Ising model on the fcc lattice: how to share the energy among clusters

The infinite fcc lattice consists of the integer points (x, y, z) with x + y + z even, with metric R² = x² + y² + z². Each site has a spin σ = ±1, and H = Σ J σᵢσⱼ, counting each pair once, with couplings labelled by symmetry class.

class | R² | example | pairs per site
1 | 2 | (0,0,0) to (1,1,0) | 6
2 | 4 | (0,0,0) to (2,0,0) | 3
3 | 6 | (0,0,0) to (2,1,1) | 12

Bound the ground-state energy per site, E₀, for (J₁, J₂, J₃) = (8, 3, −4), (4, 1, 1) and (8, 5, 1).

With spatial averages C = ⟨σᵢσⱼ⟩, the energy per site is E = 6J₁C₁ + 3J₂C₂ + 12J₃C₃. If a cluster's energy ε averages to E over its symmetry images, then E₀ ≥ min ε. Equal shares divide each coefficient by the number of such terms in the cluster. Optimized shares, from a linear program, move weight between terms that are congruent under the lattice's symmetries. Consistent marginals also allow differences of congruent products that are not in H, which average to zero too. Every bound is checked exactly on all states. The clusters need not be nested, and a site's letter also stands for its value.

sites | cluster | terms in C₁, C₂, C₃ | states up to symmetry
6 | a (0,0,0), b (2,0,0), c (1,1,0), d (1,0,1), e (0,1,1), f (2,1,1) | 11, 2, 2 | 21
8 | a (0,1,−1), b (2,1,−1), c (0,0,0), d (2,0,0), e (0,2,0), f (2,2,0), g (0,1,1), k (2,1,1) | 8, 8, 8 | 34
10 | a (0,0,0), b (1,1,0), c (2,2,0), d (1,0,1), e (0,1,1), f (2,1,1), g (1,2,1), k (2,0,2), l (1,1,2), m (0,2,2) | 24, 3, 12 | 90
13 | a (1,0,−1), b (0,1,−1), c (2,1,−1), d (1,2,−1), e (0,0,0), f (2,0,0), g (1,1,0), k (0,2,0), l (2,2,0), m (1,0,1), o (0,1,1), p (2,1,1), r (1,2,1) | 36, 12, 24 | 288
14 | a (0,0,0), b (2,0,0), c (1,1,0), d (0,2,0), e (2,2,0), f (1,0,1), g (0,1,1), k (2,1,1), l (1,2,1), m (0,0,2), o (2,0,2), p (1,1,2), r (0,2,2), s (2,2,2) | 36, 15, 24 | 554

The 6-site cluster can be checked by hand. The table below lists its states up to symmetry and a flip of all spins, with their sums of the terms in C₁, C₂, C₃, and their energies.
For (8, 3, −4), equal shares for (C₁, C₂, C₃) are (48/11, 9/2, −24), which gives ε₁ ≥ −771/11. Adding (17/44)(ac + ad + bc + bd + ce + cf + de + df) − (17/11)(ae + bf), which averages to 0, gives ε₁′ ≥ −67.
For (4, 1, 1), equal shares are (24/11, 3/2, 6), which gives ε₂ ≥ −171/11. Adding (39/88)(ac + ad + bc + bd + ce + cf + de + df) − (24/11)cd − (15/22)(ae + bf), which averages to 0, gives ε₂′ ≥ −12.
For (8, 5, 1), equal shares are (48/11, 15/2, 6), which gives ε₃ ≥ −249/11. Adding −(3/220)(ac + ad + bc + bd + ce + cf + de + df) − (174/55)cd + (18/11)(ae + bf), which averages to 0, gives ε₃′ ≥ −81/5.

abcdef | sums of its terms | 22ε₁ | 11ε₁′ | 22ε₂ | 2ε₂′ | 22ε₃ | 5ε₃′
++++++ | 11, 2, 2 | 198 | 99 | 858 | 78 | 1650 | 375
+++++− | 5, 0, 0 | 480 | 257 | 240 | 21 | 480 | 93
++++−− | −1, 2, −2 | 1158 | 613 | −246 | −24 | −30 | −39
+++−++ | 1, 2, 2 | −762 | −415 | 378 | 36 | 690 | 189
+++−+− | −1, 0, 0 | −96 | −48 | −48 | 0 | −96 | −6
+++−−− | −3, 2, −2 | 966 | 517 | −342 | −24 | −222 | −51
++−−++ | −5, 2, 2 | −1338 | −737 | 90 | −6 | 114 | 27
++−−+− | −3, 0, 0 | −288 | −161 | −144 | −21 | −288 | −81
+−+++− | 3, −2, −2 | 1146 | 539 | −186 | −24 | −306 | −69
+−++−+ | −1, −2, 2 | −1350 | −641 | 150 | 12 | −162 | −69
+−+−+− | 1, −2, −2 | 954 | 443 | −282 | −24 | −498 | −81
+−+−−+ | −3, −2, 2 | −1542 | −737 | 54 | 12 | −354 | −81

For (8, 3, −4), take σ = −1 only where 2x + z ≡ 0, 1 mod 4 (4-site cell, chalcopyrite-like order). Its moments (C₁, C₂, C₃) are (−1/3, 1/3, 1/3), so E₀ ≤ −29. The table gives a lowest state of each cluster under equal shares, and its lower bounds. Gaps, in brackets, are relative to the ordering energy (a uniformly random configuration’s energy minus this one’s), 29. Consistent marginals gain nothing over optimized shares on these clusters.

sites | lowest state | equal | optimized
6 | +−+−−+ | −771/11 (142%) | −67 (131%)
8 | +−−+−++− | −96 (231%) | −48 (66%)
10 | ++−−−+++−+ | −45 (55%) | −29
13 | +++−+−−+++−++ | −32 (10%) | −153/5 (5.5%)
14 | ++−+−−−+++−+−− | −209/5 (44%) | −29

So E₀ = −29. On 6 sites equal shares pick +−+−−+, which, averaged over the cluster's symmetries, gives ⟨ae⟩ = −1 but ⟨ac⟩ = 0, although these are congruent.

For (4, 1, 1), take σ = −1 only where y ≡ 0 mod 2 (2-site cell, L1₀ order). Its moments are (−1/3, 1, −1/3), so E₀ ≤ −9. Gaps, in brackets, are relative to the ordering energy, 9. Consistent marginals gain nothing over optimized shares on these clusters. An entry “same” repeats the bound to its left.

sites | lowest state | equal | optimized
6 | +++−−− | −171/11 (73%) | −12 (33%)
8 | ++−−−−++ | −33 (267%) | same
10 | +++−−−−+−+ | −11 (22%) | −9
13 | ++++−−−−−++++ | −9 | same
14 | ++−++−−−−++−++ | −17 (89%) | −9

So E₀ = −9. On 6 sites equal shares pick +++−−−, which gives ⟨cd⟩ = −1 but ⟨ac⟩ = 0.

For (8, 5, 1), take σ = −1 only where x + y − z ≡ 0 mod 4 (2-site cell, L1₁ order). Its moments are (0, −1, 0), so E₀ ≤ −15. Gaps, in brackets, are relative to the ordering energy, 15. Consistent marginals gain nothing over optimized shares on these clusters.

sites | lowest state | equal | optimized
6 | +−+−+− | −249/11 (51%) | −81/5 (8.0%)
8 | ++−−−−++ | −45 (200%) | same
10 | ++−−−+++−+ | −21 (40%) | −15
13 | ++−−+−+−+−−++ | −15 | same
14 | +−+−++−−+−+−+− | −49/3 (8.9%) | −15

So E₀ = −15.

The linear programs for the two largest clusters took 0.1 s on 13 sites and 0.2 s on 14 sites.